Ground-state bootstrap of a circuit of four Josephson junctions on three islands

Superconducting islands 1, 2 and 3 and the ground, 0, are joined by the junctions 1–3 (two pairs at a time), 2–0 (area 0.5), 2–3 (flux phase π) and 3–0. A junction of the default area, 1, has capacitance C and Josephson energy 1, in units of e²/2C. A further capacitance C joins each of 1–2 and 2–3. H = 4nᵀc⁻¹n + V, where c is the capacitance matrix in units of C, nⱼ = −i ∂/∂φⱼ counts Cooper pairs, with no cut-off, and
  V = −0.5 cos φ₂ − cos φ₃ + cos(φ₂ − φ₃) − cos(2φ₁ − 2φ₃).
Bound the ground energy E₀ on both sides.

Bounds, including derived ones, are rounded outwards (lower ones down, upper ones up). Gaps and growth factors come from the printed numbers.

Here c = [2, −1, −1; −1, 3.5, −2; −1, −2, 4], so the charging energy is (80n₁² + 96n₁n₂ + 88n₁n₃ + 56n₂² + 80n₂n₃ + 48n₃²)/17. The ground state is invariant under φ₁ → φ₁ + π and (φ₁, φ₂, φ₃) → (−φ₁, −φ₂, −φ₃). For an angle θ, write i[H, θ] = 2κm with [θ, m] = i, and V′ = i[m, V]. The stationarity of m sin tθ is the recursion 2κt⟨m cos tθ m⟩ = ⟨V′ sin tθ⟩ − ½κt³⟨cos tθ⟩. For instance, at t = 1:
  θ = 2φ₁ − 2φ₃: κ = 160/17, m = 0.45n₁ + 0.1n₂ − 0.05n₃, V′ = 0.05 sin φ₂ − 0.05 sin φ₃ − 0.15 sin(φ₂ − φ₃) + sin(2φ₁ − 2φ₃)
    ⟨m cos θ m⟩ = (340 + 17⟨cos(2φ₁ − φ₃)⟩ − 3200⟨cos(2φ₁ − 2φ₃)⟩ − 51⟨cos(2φ₁ − φ₂ − φ₃)⟩ − 17⟨cos(2φ₁ + φ₂ − 2φ₃)⟩ − 17⟨cos(2φ₁ − 3φ₃)⟩ + 17⟨cos(2φ₁ − φ₂ − 2φ₃)⟩ + 51⟨cos(2φ₁ + φ₂ − 3φ₃)⟩ − 340⟨cos(4φ₁ − 4φ₃)⟩)/12800
  θ = φ₂: κ = 56/17, m = (6n₁ + 7n₂ + 5n₃)/7, V′ = (7 sin φ₂ + 10 sin φ₃ − 4 sin(φ₂ − φ₃) + 4 sin(2φ₁ − 2φ₃))/14
    ⟨m cos θ m⟩ = (119 − 784⟨cos φ₂⟩ − 68⟨cos φ₃⟩ − 119⟨cos 2φ₂⟩ − 170⟨cos(φ₂ + φ₃)⟩ + 170⟨cos(φ₂ − φ₃)⟩ + 68⟨cos(2φ₂ − φ₃)⟩ − 68⟨cos(2φ₁ + φ₂ − 2φ₃)⟩ + 68⟨cos(2φ₁ − φ₂ − 2φ₃)⟩)/3136

For a real periodic F, H is the local energy ε = (H exp F)/exp F plus a positive form in the operators ∂ⱼ − ∂ⱼF. Take
  F = 0.09 cos φ₂ + 0.26 cos φ₃ − 0.38 cos(φ₂ − φ₃) + 0.11 cos(2φ₁ − 2φ₃)
  ∂₁F = −0.22 sin(2φ₁ − 2φ₃)
  ∂₂F = −0.09 sin φ₂ + 0.38 sin(φ₂ − φ₃)
  ∂₃F = −0.26 sin φ₃ − 0.38 sin(φ₂ − φ₃) + 0.22 sin(2φ₁ − 2φ₃)
  ε = (−11375 − 6674 cos φ₂ − 9932 cos φ₃ + 567 cos 2φ₂ + 2340 cos(φ₂ + φ₃) + 17360 cos(φ₂ − φ₃) + 4056 cos 2φ₃ − 572 cos(2φ₁ − φ₃) − 1368 cos(2φ₂ − φ₃) − 1976 cos(φ₂ − 2φ₃) + 1500 cos(2φ₁ − 2φ₃) + 2508 cos(2φ₁ − φ₂ − φ₃) + 4332 cos(2φ₂ − 2φ₃) + 396 cos(2φ₁ + φ₂ − 2φ₃) + 572 cos(2φ₁ − 3φ₃) − 396 cos(2φ₁ − φ₂ − 2φ₃) − 2508 cos(2φ₁ + φ₂ − 3φ₃) + 2420 cos(4φ₁ − 4φ₃))/42500
A sum of squares proves ε ≥ −0.79, so E₀ ≥ −0.79.

At level L, an operator O combines products of up to L of V's exponentials, and of up to L − 1 with one nⱼ. Every state has ⟨O†O⟩ ≥ 0, and the ground state is stationary and has ⟨O†[H, O]⟩ ≥ 0 too. The least and greatest ⟨H⟩ that they allow bound E₀, by exactly checked semidefinite duals. The gap is from the lower bound to the best trial energy, relative to the energy gained from V, −E₀ ≈ 0.466.

L | operators | lower, from ⟨O†O⟩ alone | lower | upper | gap | seconds
1 | 12 | −0.690 | −0.530 | none | 0.14 | 0.1
2 | 62 | −0.4743 | −0.46662 | 2.665 | 4.7×10⁻⁴ | 8

Trial states give E₀ ≤ −0.173 (a product state) and E₀ ≤ −0.46640 (all |nⱼ| ≤ 9). The bootstrap's upper bound can't pass about 0.48, the ground energy with n shifted by (0.5, 0.5, 0.5), whose commutators are the same. With constraints left out at level 2:

restriction | lower | distance from the best trial energy grows by
only multiples of one term's angle | −0.46714 | ×3.4
no product of two exponentials | −0.479 | ×57
no new operator uses 2φ₁ − 2φ₃ | −0.4718 | ×25
no new operator uses φ₂ − φ₃ | −0.488 | ×98
no new operator uses φ₃ | −0.4746 | ×37

The constraints bound other means too. The last two columns are uncertified.

mean of | certified at level 2, with ⟨H⟩ ≤ the trial energy | an optimum of ⟨O†O⟩ ≥ 0 at level 1 | product state
cos(2φ₁ − 2φ₃) | [0.1056, 0.1071] | 0.21 | 0 within 10⁻⁴
cos φ₂ | [−0.0384, −0.0308] | −0.075 | 0.059
cos(φ₂ − φ₃) | [−0.477, −0.463] | −0.54 | 0.018
cos φ₃ | [0.2393, 0.2467] | 0.36 | 0.31
n₁² | [0.02268, 0.02341] | 0.046 | 0 within 10⁻⁴
n₁n₂ | [−0.00110, −0.00070] | −0.014 | 0 within 10⁻⁴
n₃² | [0.1844, 0.1923] | 0.18 | 0.049

The mean of −0.5 cos φ₂ is provably positive, so that term is frustrated. O = −0.1 sin φ₂ + 0.1 sin φ₃ − sin(φ₂ − φ₃) has zero mean, ⟨O[H, O]⟩ ≤ 0.829 and ⟨O²⟩ ≥ 0.502, so E₁ − E₀ ≤ 1.652 (diagonalization gives 1.528). Second-order perturbation theory gives −0.622, which is provably too low.